Finite-size gap criteria for a 5-state chain with a matrix-product ground state

On an infinite chain with the states |0⟩, |1⟩, |2⟩, |3⟩, |4⟩, Ω has amplitudes ⋯A(s₁)A(s₂)⋯, where
A(0) = [[0,1,0], [0,0,1], [−2,0,0]]
A(1) = [[0,1,0], [0,0,−1], [1,0,0]]
A(2) = [[1,0,0], [0,−1,0], [0,0,2]]
A(3) = [[0,0,1], [1,0,0], [0,−2,0]]
A(4) = [[1,0,0], [0,1,0], [0,0,1]]
In H = Σhᵢ, each h projects 2 adjacent sites on the kernel of their density matrix in Ω. Bound the bulk gap Δ.

All bounds are rounded outwards (lower ones down, upper ones up). The percentage width comes from the printed bounds, as does the percentage after “at least”, which is rounded down.

The entries of A(s₁)A(s₂) give the 2-site states that occur in Ω:
(1,1): |03⟩ + |13⟩ + |22⟩ + |24⟩ − 2|30⟩ + |31⟩ + |42⟩ + |44⟩
(1,2): −|02⟩ + |04⟩ − |12⟩ + |14⟩ + |20⟩ + |21⟩ − 2|33⟩ + |40⟩ + |41⟩
(1,3): |00⟩ − |01⟩ + |10⟩ − |11⟩ + |23⟩ + 2|32⟩ + |34⟩ + |43⟩
(2,1): −2|00⟩ + |01⟩ + 2|10⟩ − |11⟩ − |23⟩ + |32⟩ + |34⟩ + |43⟩
(2,2): −2|03⟩ + 2|13⟩ + |22⟩ − |24⟩ + |30⟩ + |31⟩ − |42⟩ + |44⟩
(2,3): 2|02⟩ + |04⟩ − 2|12⟩ − |14⟩ − |20⟩ + |21⟩ + |33⟩ + |40⟩ − |41⟩
(3,1): −2|02⟩ − 2|04⟩ + |12⟩ + |14⟩ − 4|20⟩ + 2|21⟩ − 2|33⟩ − 2|40⟩ + |41⟩
(3,2): −2|00⟩ − 2|01⟩ + |10⟩ + |11⟩ − 4|23⟩ + 2|32⟩ − 2|34⟩ − 2|43⟩
(3,3): −2|03⟩ + |13⟩ + 4|22⟩ + 2|24⟩ − 2|30⟩ + 2|31⟩ + 2|42⟩ + |44⟩
They span 9 of 25 dimensions. Products of length 2 span all 3×3 matrices and 3 sites have exactly 9 zero-energy states. So on any longer stretch those differ only by their end indices, and Ω is the infinite chain's only one. The range of h is the orthogonal complement, spanned by these vectors:
|34⟩ − |43⟩; |01⟩ − |10⟩ − |11⟩ + |32⟩ − |34⟩; |00⟩ + |01⟩ + |10⟩ − |11⟩ − |34⟩ − |43⟩; 2|00⟩ + |01⟩ − 2|23⟩ + |34⟩; |01⟩ + |10⟩ + 3|11⟩ + |23⟩ + |32⟩
|04⟩ − |40⟩; |14⟩ − |41⟩; |04⟩ + |12⟩ + |14⟩ + |21⟩ + |33⟩; 2|02⟩ + |12⟩ + |14⟩ − |33⟩; |04⟩ + |12⟩ − |14⟩ − |20⟩ − |21⟩ − |33⟩ + |40⟩; |02⟩ − |12⟩ + 2|14⟩ − |20⟩ − 2|21⟩ + |41⟩
|24⟩ − |42⟩; |03⟩ + |22⟩ + |30⟩; |13⟩ − |22⟩ + |24⟩ + |30⟩ + |31⟩ + |42⟩ − |44⟩; |13⟩ + |22⟩ − |30⟩ − 2|31⟩ − |42⟩ − |44⟩; |13⟩ + |24⟩ + |30⟩ − 2|31⟩ + |42⟩ + |44⟩

H² is H plus anticommutators, and only those of overlapping terms can be negative. Projectors obey {h₁,h₂} ≥ −c(h₁ + h₂), where c² is the largest eigenvalue x < 1 of h₁h₂. Its distinct blocks with such an x above 0:
On the 41 states connected to |000⟩ h₁ and h₂ have ranks 26 and 26; x = 0.789
On the 42 states connected to |002⟩ h₁ and h₂ have ranks 27 and 27; x = 0.837
On the 42 states connected to |003⟩ h₁ and h₂ have ranks 27 and 27; x = 0.679
So c ≤ 0.915: H² ≥ (1 − 2c)H has coefficient −0.83 and fails.

Finite-size criteria. Let εₘ be the least nonzero level of m consecutive terms. Here ε₃ ≥ 0.0912, so for weights wⱼ the translates of (Σwⱼhⱼ)² sum to at least ε₃(Σwⱼ)²H/3, by Cauchy–Schwarz. That sum counts the products of terms n apart with weight qₙ = Σwⱼwⱼ₊ₙ. Compared with q₁H², it lacks only products of commuting terms, which are ≥ 0, and h² = h bounds its excess.
Knabe's flat weights: w = (1, 1, 1), q = (3, 2, 1), so 2H² + H ≥ (3²/3)·0.0912H, which is empty unless ε₃ > 1/3.
Gosset and Mozgunov's j(m + 1 − j): w = (3, 4, 3), q = (34, 24, 9), so 24H² + 10H ≥ (10²/3)·0.0912H, which is empty unless ε₃ > 3/10.

The transfer map E(X) = ΣA(s)XA(s)ᵀ is [[2,2,1], [1,2,2], [5,4,5]] on X₁₁,X₂₂,X₃₃ and [[0,0,1], [−2,−1,−3], [−1,−2,3]] on X₁₂,X₂₃,X₃₁ (likewise transposed). From (x − 8)(x² − x + 1)(x³ − 2x² − 8x − 3)² = 0 its top eigenvalue is λ = 8, with left eigenvector L = diag(1, 1, 1) and right R = diag(10, 13, 34). The next in modulus is 4.12, so the correlation length is 1.51.

One site has density matrix [[87,−41,0,0,0], [−41,57,0,0,0], [0,0,159,0,65], [0,0,0,96,0], [0,0,65,0,57]]/456. A single mode Σₓe^(ikx)(Oₓ − ⟨O⟩)Ω is orthogonal to Ω, so Δ is at most its energy f/S, where f and S are the Fourier sums over all x of ⟨O₀†HOₓ⟩ and of the connected Cₓ = ⟨O₀†Oₓ⟩. Cₓ and S come from unrounded values. The 9 best distinct bounds from the |s⟩⟨t| (all of these have ⟨O⟩ = 0), with k the best multiple of π/2 or π/3 for each O:
O | C₀, C₁, C₂ | f | k | S | Δ ≤
|0⟩⟨2| | 53/152, −1/3648, 0.0238 | 0.289 − 0.0491 cos k | 0 | 0.427 | 0.562
|0⟩⟨3| | 4/19, 15/608, −73/14592 | 0.1728 − 0.01471 cos k | 0 | 0.2441 | 0.648
|0⟩⟨4| | 1/8, 29/1216, 0.00898 | 0.1107 + 0.01582 cos k | 0 | 0.2105 | 0.602
|2⟩⟨0| | 29/152, −1/3648, 0.0238 | 0.188 − 0.0247 cos k | 0 | 0.269 | 0.608
|2⟩⟨1| | 1/8, −61/3648, 9/608 | 0.1214 − 0.01987 cos k | π | 0.1883 | 0.751
|2⟩⟨3| | 4/19, −23/1824, 179/4864 | 0.180 − 0.0179 cos k | 0 | 0.301 | 0.539
|3⟩⟨1| | 1/8, 13/456, 21/2432 | 0.1330 + 0.004106 cos k | 0 | 0.2128 | 0.645
|3⟩⟨2| | 53/152, −23/1824, 179/4864 | 0.3301 − 0.03704 cos k | 0 | 0.4396 | 0.667
|3⟩⟨4| | 1/8, 1/38, 0.0127 | 0.1255 + 0.02475 cos k | 0 | 0.2302 | 0.653
Optimizing a plane wave of one tensor B that replaces the A's on 1, 2, 3 sites (36, 180, 900 parameters, 7 s) gives Δ ≤ 0.0800, 0.0751, 0.0745 at k = 0.

The lower bounds from each length follow, but no length makes a finite-size criterion positive. A semidefinite program also finds a γ for which H² − γH splits into positive m-term pieces and positive distant products, so Δ ≥ γ.
m | largest matrix | εₘ ≥ | unknowns in the program | γ | seconds
2 | 42 | 0.0853 | 51 | fails (≈ −0.34) | 0.06
3 | 209 | 0.0912 | 2301 | 0.0567 | 7

So 0.0567 ≤ Δ ≤ 0.0745, a width of 24% of the upper bound. The level ε₃ exceeds Δ by at least 22%.